Spin conditions in density-matrix bounds: formyl fluoride (CHOF) with C–O at 1.7 Å, (4e, 4o)

The model geometry is planar Cs, with these bond lengths in Å: C–F 1.33; C–O 1.18; C–H 1.11. Angles: O–C–F 123°, H–C–F 110°. From there C–O is set to 1.7 Å, the pieces moving rigidly. H is the Coulomb Hamiltonian of 4 electrons in the 4 natural orbitals of a CASSCF/cc-pVDZ solution, averaged equally over ³A′ and ¹A′, with 10 inner orbitals (9 a′, 1 a″) kept full. This finite model is defined by its integrals in double precision, and its lower bounds say nothing about the continuum.

Orbitals (Cs labels; main atomic weights):
1 (a′): σ(C–O); O 2p 60%, C 2p 26%
2 (a″): π(C–O); O 2p 63%, C 2p 35%
3 (a″): π*(C–O); C 2p 58%, O 2p 37%
4 (a′): σ*(C–O); O 2p 38%, C 2p 31%

The determinant Φ with occupations |2110⟩ and unpaired spins up lies at −212.5569 hartree. E is H's lowest triplet eigenvalue, in millihartree (mEh) from there, and −E will be called the correlation energy. How much does each way of imposing the spin tighten the lower bound, and can the bounds order the triplet and the singlet of this H?

Energy bounds are rounded outwards (lower ones down, upper ones up). The gaps and percentages that follow come from the printed numbers, and are rounded up where marked ≤.

⟨H⟩ is linear in the one- and two-electron density matrices (the moments), so its minimum under conditions that every state obeys is a lower bound, here certified in interval arithmetic. The minimizing moments are called the optimum. With annihilators a, occupations n = a†a and their total N, ⟨B†B⟩ ≥ 0 for any linear combination B of monomials aa (D), a†a† (Q) or a†a (G). For aaa (T1) or a†aa (T2), the three-electron terms cancel in ⟨B†B + BB†⟩ ≥ 0. T2′ is ⟨B†B + CC†⟩ ≥ 0, where C is of type a†aa and B adds single annihilators to it.

Full CI (7 ³A′ functions) gives a state Ψ with the leading weights |2110⟩ 0.933, |0112⟩ 0.040, |1201⟩ 0.018, |1021⟩ 0.0064, |1111⟩ 0.0024 and occupations 1.893, 1.012, 0.988, 0.107. Ψ proves E ≤ −50.724 and is numerically exact, so a lower bound's gap to that is its own slack. The lowest singlet (¹A′, led by |2200⟩ 0.819, |2020⟩ 0.106) is at most −116.798 and the lowest quintet (⁵A′, led by |1111⟩ 1.00) is at most 203.4.

With only ⟨X(N − 4)⟩ = 0, for X = 1 or a†a, every spin is admitted, so the singlet caps the bound at −116.798. ⟨X(S_z − 1)⟩ = 0 admits every S ≥ 1. ⟨S²⟩ = 2 on spin-averaged moments admits mixtures, such as 2/3 singlet and 1/3 quintet (2/3×0 + 1/3×6 = 2). Those trial states give 2/3×(−116.798) + 1/3×203.4 ≈ −10.1, which is above E, so this mixture does no harm. One can also fix ⟨S²⟩ together with any S_z of the triplet. In the top component, S_z = 1, which is Ψ's and has 3 ↑ and 1 ↓ electrons, ⟨S₋S₊⟩ = 2 − 1×2 = 0, so ⟨XS₊⟩ = 0 as well.

Lower bounds on E, with gaps over the correlation energy:
imposed | moments | DQG | DQG+T1 | DQG+T1+T2′ | seconds | ⟨S²⟩ at DQG
no spin | 50 | −126.2 (149%) | −120.4 (137%) | −118.2 (133%) | 0.02/0.03/0.05 | 0.03
S², averaged | 50 | −65.99 (30%) | −51.656 (1.8%) | −51.122 (0.78%) | 0.02/0.02/0.05 | 2.00
S_z = 1 alone | 110 | −50.725 (≤ 0.0020%) | −50.725 (≤ 0.0020%) | −50.725 (≤ 0.0020%) | 0.02/0.04/0.1 | 2.00
S², S_z = 0 | 110 | −65.57 (29%) | −51.409 (1.4%) | −51.040 (0.62%) | 0.03/0.04/0.1 | 2.00
S², S_z = 1, S₊ | 110 | −50.725 (≤ 0.0020%) | −50.725 (≤ 0.0020%) | −50.725 (≤ 0.0020%) | 0.02/0.03/0.09 | 2.00

The top component closes 99.99% of the averaged DQG gap. In a true triplet, the projection theorem gives that component's n↑, n↓ = n/2 ± 1/2 ⟨s·S⟩ for an orbital with occupation n and spin s. At the DQG optima (uncertified):
orbital | n↑, n↓ in Ψ | top component | averaged n | averaged ⟨s·S⟩ | implied n↑, n↓
1 | 0.960, 0.933 | 0.960, 0.933 | 1.851 | 0.054 | 0.953, 0.899
2 | 0.994, 0.018 | 0.994, 0.018 | 1.090 | 0.947 | 1.019, 0.072
3 | 0.981, 0.007 | 0.981, 0.007 | 0.910 | 0.946 | 0.928, −0.018
4 | 0.065, 0.041 | 0.065, 0.041 | 0.149 | 0.053 | 0.101, 0.048
No triplet has n₂↑ = 1.019 or n₃↓ = −0.018.

With averaged moments, the DQG optimum violates T1, for example on orbitals 1 [σ(C–O)], 2 [π(C–O)] and 4 [σ*(C–O)]. For B = a₄↑a₂↓a₁↑ (braces are anticommutators), {B†, B} = n₁↑n₂↓n₄↑ + (1−n₁↑)(1−n₂↓)(1−n₄↑) = 1 − n₁↑ − n₂↓ − n₄↑ + n₁↑n₂↓ + n₁↑n₄↑ + n₂↓n₄↑ has the mean 0.008 in the averaged Ψ, but −0.016 in that optimum.

The singlet is bounded with averaged moments and ⟨S²⟩ = 0. With the top component's bounds and the two trial energies, that encloses its height above the triplet.
conditions | singlet ≥ | at least | at most
DQG | −124.98 | −124.98 − (−50.724) = −74.256 | −116.798 − (−50.725) = −66.073
DQG+T1 | −120.33 | −120.33 − (−50.724) = −69.606 | −116.798 − (−50.725) = −66.073
DQG+T1+T2′ | −118.171 | −118.171 − (−50.724) = −67.447 | −116.798 − (−50.725) = −66.073
DQG proves that the singlet is the lower of the two in these orbitals, and the last rung pins the splitting to a width of 1.374, or 2.1% of the trial energies' difference.